Zero-point energy of singlet GeH₂ with the exact kinetic energy

In singlet GeH₂, let ρ₁ and ρ₂ be the vectors from the central Ge to the two H atoms, in units of 1.599 Å, and θ the angle between them. Put uᵢ = 1/|ρᵢ|, zᵢ = 1 − uᵢ and d = cos θ + 0.012. With the commonest isotopes and the centre of mass removed, in cm⁻¹,

H = −6.542(∇₁² + ∇₂²) − (0.2987∇₁ + 0.2987∇₂)² + V₁ + V₂ + 6.542(u₁² + u₂²)(1280d² + 130d³) + W,
Vᵢ = 134000zᵢ² − 34000zᵢ³ + 10000zᵢ⁶,
W = −1000z₁z₂ − 3300(z₁u₁d + z₂u₂d).

The potential was fitted to B3LYP/def2-TZVPP gradients near equilibrium, except for the sixth powers, which were added to keep each Vᵢ above most of its quadratic term. The rounded numbers define H. Bound the lowest of its levels E₀ ≤ E₁ ≤ … with zero angular momentum and no exchange symmetry imposed. All claims are about this model, not about experiment.

Bounds, including any figure marked "at least", are rounded outwards (lower ones down, upper ones up), and the coefficients of inequalities in the safe direction. Gaps and percentages come from the printed bounds.

Three steps lead to a solvable operator below H. The term with the sum of gradients is the central Ge atom's kinetic energy, which is nonnegative and is dropped. By Sturm's theorem Vᵢ ≥ 109000zᵢ². And completing squares, −1000z₁z₂ ≥ −500(z₁² + z₂²) and −3300zᵢuᵢd ≥ −3210zᵢ² − 130·6.542uᵢ²d².

At zero angular momentum ψ depends only on the lengths ρᵢ and on c = cos θ, and on ρ₁ρ₂ψ each −∇ᵢ² acts as −∂²/∂ρᵢ² + uᵢ²L², with L² = −∂_c(1 − c²)∂_c. What is left therefore separates, since both bonds see the same angular operator L² + 1150d² + 130d³. Its lowest levels λ are at least 33.14 and 99.88, as found in Legendre polynomials with the potential among high degrees replaced by its minimum.

Each bond is then a Kratzer problem k(−∂²/∂ρ² + λu²) + Dz², with levels D(1 − g/n²) for g = D/k and n = v + ½ + √(g + λ + ¼), v = 0, 1, …. For Ge–H, k = 6.542 and D = 109000 − 500 − 3210 = 105290, so g ≈ 16094.5 and the lowest has n − √g ≈ 0.631529 and an energy of at least 1040.49. Adding the two bonds' energies at the same λ, for quanta (v₁, v₂, angular), gives E₀ ≥ 2080.98 from (0, 0, 0), E₁ ≥ 2936.86 from (0, 0, 1), E₂ ≥ 3697.28 from (0, 1, 0) and E₃ ≥ 3697.28 from (1, 0, 0) (100 ms).

That bound on E₀ is 249 under the best upper bound below, or 11% of E₀. In the best trial state below (uncertified), the central atom's kinetic energy accounts for 15 of it, the lowered stretching curves for 173 and the cross terms for 49; the other 12 is gained by relaxing the state.

Now take ρ₁^142.4 exp(−142ρ₁) ρ₂^142.4 exp(−142ρ₂) (1 − cos θ)^18(1 + cos θ)^18 times a polynomial in ρ₁, ρ₂ and cos θ. All integrals are rational multiples of its norm (3.9 s). The Ritz energy ε is an upper bound, and with E₁ ≥ 2936.86 and the variance σ², Temple's lower bound is ε − σ²/(2936.86 − ε), provided that the denominator is positive.

degree | functions | ε | σ² | Temple's bound | gap/E₀
0 | 1 | 2335 | 6480 | 2323 | 0.51%
2 | 10 | 2330.5 | 1220 | 2328.3 | 0.094%
4 | 35 | 2330.118 | 50.24 | 2330.034 | 0.0036%
6 | 84 | 2330.1082 | 5.542 | 2330.0989 | 0.00040%
8 | 165 | 2330.1074 | 0.7063 | 2330.1061 | 5.6×10⁻⁵%
10 | 286 | 2330.10727 | 0.1103 | 2330.10707 | 8.6×10⁻⁶%

So 2330.10707 ≤ E₀ ≤ 2330.10727 for singlet GeH₂. The harmonic frequencies of this H are 1889.0, 1881.6 and 941.4, and half their sum, 2356, is too high by at least 25. The best state has ⟨zᵢ⟩ = 0.0101 and ⟨d⟩ = −0.00062, uncertified.

Gaps and ratios use the printed bounds unless stated. Intermediate decimals and uncertified values are each rounded from full precision. The final lower bound is the row of degree 10.